Do the charges −1, −1.1 and 1.1 bind at masses 1, 1 and ∞?

In the 3D continuum (ħ = 1), three particles with masses 1, 1 and ∞ and charges −1, −1.1 and 1.1 have
H = p₁²/2 + p₂²/2 + 1.1/r₁₂ − 1.1/r₁₃ − 1.21/r₂₃.
E is the bottom of the spectrum, with particle 3 fixed, with no exchange symmetry imposed.

Final and intermediate bounds are rounded outwards (lower ones down, upper ones up), with their coefficients rounded in the safe direction and the limit on ε down. Percentages come from the printed numbers.

1. The threshold. The atom 13 has reduced mass 1 and energy −0.605 and the atom 23 has reduced mass 1 and energy −0.73205, so binding means E < −0.73205.

2. One exponential. Any state's mean energy bounds E from above. Put r₁₂ = x + y, r₁₃ = x + z, r₂₃ = y + z, with volume r₁₂r₁₃r₂₃ dx dy dz. For the weight exp(−αx − βy − γz), let Π = αβγ. In units of 1/Π³, the overlap (the integral of 1) is 2(α + β + γ)(αβ + αγ + βγ) − 4Π, and the integral of 1/r₁₂ is 2α²β² + (α + β + γ)Π. By parts, ψ = e^(−F) has ⟨p²⟩ = ⟨∇²F⟩/2. Between two exponentials with exponents a, b and a′, b′ at a particle, its p² gives (a + b)(a′ + b′) − (ab′ + a′b)(1 − cos θ), with θ the angle there, and the integral of 1 − cos θ₁ is 4α²(β + γ). Take ψ = exp(−r₁₃/2 − 6r₂₃).
ψ² has (α, β, γ) = (1, 12, 13), Π = 156 and overlap 2·26·181 − 4·156 = 8788. 1/r₁₂ gives 2·12² + 4056 = 4344, 1/r₁₃ gives 2·13² + 4056 = 4394 and 1/r₂₃ gives 2·156² + 4056 = 52728.
Then p₁² gives (1/2)·4394 = 2197 and p₂² gives 6·52728 = 316368. The kinetic energy is (1/2)·2197 + (1/2)·316368 = 318565/2 and the net attraction is −1.1·4344 + 1.1·4394 + 1.21·52728 = 63855.88.
Multiplying the exponents by λ gives ⟨H⟩ ≤ 18.125λ² − 7.2662λ. At λ ≈ 0.2004, E ≤ −7.2662²/(4·18.125) ≤ −0.7282. That is 0.53% above −0.73205.

3. Two exponentials. Take ψ = φ + χ/2, with φ = exp(2r₁₂ − 6r₁₃ − 5r₂₃) and χ = exp(−r₁₃ − 6r₂₃).
φ² has (α, β, γ) = (8, 6, 22), Π = 1056 and overlap 2·36·356 − 4·1056 = 21408. 1/r₁₂ gives 2·48² + 38016 = 42624, 1/r₁₃ gives 2·176² + 38016 = 99968 and 1/r₂₃ gives 2·132² + 38016 = 72864.
Then p₁² gives −2·42624 + 6·99968 = 514560 and p₂² gives −2·42624 + 5·72864 = 279072. The kinetic energy is (1/2)·514560 + (1/2)·279072 = 396816 and the net attraction is −1.1·42624 + 1.1·99968 + 1.21·72864 = 151243.84.
φχ has (α, β, γ) = (5, 9, 18), Π = 810 and overlap 2·32·297 − 4·810 = 15768. 1/r₁₂ gives 2·45² + 25920 = 29970, 1/r₁₃ gives 2·90² + 25920 = 42120 and 1/r₂₃ gives 2·162² + 25920 = 78408. The three 1 − cos θ give 2700, 7452 and 18144.
Then p₁² gives 4·15768 + 2·2700 = 68472 and p₂² gives 18·15768 + 12·7452 = 373248. The kinetic energy is (1/2)·68472 + (1/2)·373248 = 220860 and the net attraction is −1.1·29970 + 1.1·42120 + 1.21·78408 = 108238.68.
χ² has (α, β, γ) = (2, 12, 14), Π = 336 and overlap 2·28·220 − 4·336 = 10976. 1/r₁₂ gives 2·24² + 9408 = 10560, 1/r₁₃ gives 2·28² + 9408 = 10976 and 1/r₂₃ gives 2·168² + 9408 = 65856.
Then p₁² gives 10976 and p₂² gives 6·65856 = 395136. The kinetic energy is (1/2)·10976 + (1/2)·395136 = 203056 and the net attraction is −1.1·10560 + 1.1·10976 + 1.21·65856 = 80143.36.
Relative to φ², the other two have the weights (176/135)³ ≈ 2.215831 and (1/4)·(22/7)³ ≈ 7.760933. The sums are about 141531 for the norm, 2462110 for the kinetic energy and 1013070 for the attraction.
Multiplying the exponents by λ gives ⟨H⟩ ≤ 17.397λ² − 7.1579λ. At λ ≈ 0.2057, E ≤ −7.1579²/(4·17.397) ≤ −0.7362.

4. Bazley's lower bound. Without 1.1/r₁₂ the ground state is exp(−1.1r₁₃ − 1.21r₂₃), at −0.605 − 0.73205 = −1.33705, and the next level is 0.45375 higher. The bare ground state has ⟨r₁₂⟩ = 3/2.2 + 3/2.42 − (3·1.1² + 7·1.1·1.21 + 3·1.21²)/(2·2.31³) ≤ 1.900, so by Cauchy–Schwarz 1.1/r₁₂ is at least 1.1/1.900 times its projector. That lifts this one state and leaves the next level where it is.
E ≥ −1.33705 + min(1.1/1.900, 0.45375) = −0.8833.

Result: −0.8833 ≤ E ≤ −0.7362. The system is bound by at least 0.7362 − 0.73205 ≥ 0.0041, or about 0.56% of the atom's binding energy, which step 2's state missed. A large basis gives −0.7400 (uncertified), so the proof finds about 52% of the binding.
Step 3's state has ⟨1/r₁₂⟩ ≤ 0.278, ⟨1/r₁₃⟩ ≈ 0.405 and ⟨1/r₂₃⟩ ≈ 1.10. So it stays below −0.73205 while the coefficient of 1/r₁₂ is under 1.1 + 0.0041/0.278 ≥ 1.114.

Second case. Three particles with masses 1, 1 and ∞ and charges −1, −1 and 1.2 have
H = p₁²/2 + p₂²/2 + 1/r₁₂ − 1.2/r₁₃ − 1.2/r₂₃.

1. The threshold. The atom 13 has reduced mass 1 and energy −0.72, so binding means E < −0.72. Far away, particle 2 feels −1/(5r), which guarantees some binding but not how much.

2. One exponential. Take ψ = exp(r₁₂/2 − 2r₁₃ − 2r₂₃).
ψ² has (α, β, γ) = (3, 3, 8), Π = 72 and overlap 2·14·57 − 4·72 = 1308. 1/r₁₂ gives 2·9² + 1008 = 1170, 1/r₁₃ gives 2·24² + 1008 = 2160 and 1/r₂₃ gives 2·24² + 1008 = 2160.
Then p₁² gives −(1/2)·1170 + 2·2160 = 3735 and p₂² gives −(1/2)·1170 + 2·2160 = 3735. The kinetic energy is (1/2)·3735 + (1/2)·3735 = 3735 and the net attraction is −1170 + 1.2·2160 + 1.2·2160 = 4014.
Multiplying the exponents by λ gives ⟨H⟩ ≤ 2.8556λ² − 3.0688λ. At λ ≈ 0.5373, E ≤ −3.0688²/(4·2.8556) ≤ −0.8244. That is 14.5% below −0.72.

3. Two exponentials. Take ψ = φ + χ, with φ = exp(r₁₂ − 7r₁₃ − 4r₂₃) and χ = exp(r₁₂ − 4r₁₃ − 7r₂₃).
φ² has (α, β, γ) = (12, 6, 22), Π = 1584 and overlap 2·40·468 − 4·1584 = 31104. 1/r₁₂ gives 2·72² + 63360 = 73728, 1/r₁₃ gives 2·264² + 63360 = 202752 and 1/r₂₃ gives 2·132² + 63360 = 98208.
Then p₁² gives −73728 + 7·202752 = 1345536 and p₂² gives −73728 + 4·98208 = 319104. The kinetic energy is (1/2)·1345536 + (1/2)·319104 = 832320 and the net attraction is −73728 + 1.2·202752 + 1.2·98208 = 287424.
φχ has (α, β, γ) = (9, 9, 22), Π = 1782 and overlap 2·40·477 − 4·1782 = 31032. 1/r₁₂ gives 2·81² + 71280 = 84402, 1/r₁₃ gives 2·198² + 71280 = 149688 and 1/r₂₃ gives 2·198² + 71280 = 149688. The three 1 − cos θ give 10044, 10044 and 34848.
Then p₁² gives 18·31032 + 11·10044 = 669060 and p₂² gives 18·31032 + 11·10044 = 669060. The kinetic energy is (1/2)·669060 + (1/2)·669060 = 669060 and the net attraction is −84402 + 1.2·149688 + 1.2·149688 = 274849.2.
χ² mirrors φ², so φχ counts with the relative weight (8/9)³ = 512/729. The sums are about 52898.8 for the norm, 1302220 for the kinetic energy and 480459 for the attraction.
Multiplying the exponents by λ gives ⟨H⟩ ≤ 24.618λ² − 9.0826λ. At λ ≈ 0.1845, E ≤ −9.0826²/(4·24.618) ≤ −0.8377.

4. Bazley's lower bound. Without 1/r₁₂ the ground state is exp(−1.2r₁₃ − 1.2r₂₃), at −0.72 − 0.72 = −1.44, and the next level is 0.54 higher. The bare ground state has ⟨r₁₂⟩ = 35/(16·1.2) = 175/96, so by Cauchy–Schwarz 1/r₁₂ is at least 1/(175/96) times its projector.
E ≥ −1.44 + min(1/(175/96), 0.54) = −0.9.

Result: −0.9 ≤ E ≤ −0.8377. The system is bound by at least 0.8377 − 0.72 = 0.1177, or about 16.3% of the atom's binding energy. A large basis gives −0.8423 (uncertified), so the proof finds about 96% of the binding.
Step 3's state has ⟨1/r₁₂⟩ ≤ 0.464, ⟨1/r₁₃⟩ ≈ 0.892 and ⟨1/r₂₃⟩ ≈ 0.892. So it stays below −0.72 while the coefficient of 1/r₁₂ is under 1 + 0.1177/0.464 ≥ 1.25. Its symmetry also makes ⟨H⟩ the same for the inverse masses 1 ± ε, whose threshold is −0.72/(1 − ε). Since 1 − 0.72/0.8377 > 0.14, those bind for all ε ≤ 0.14.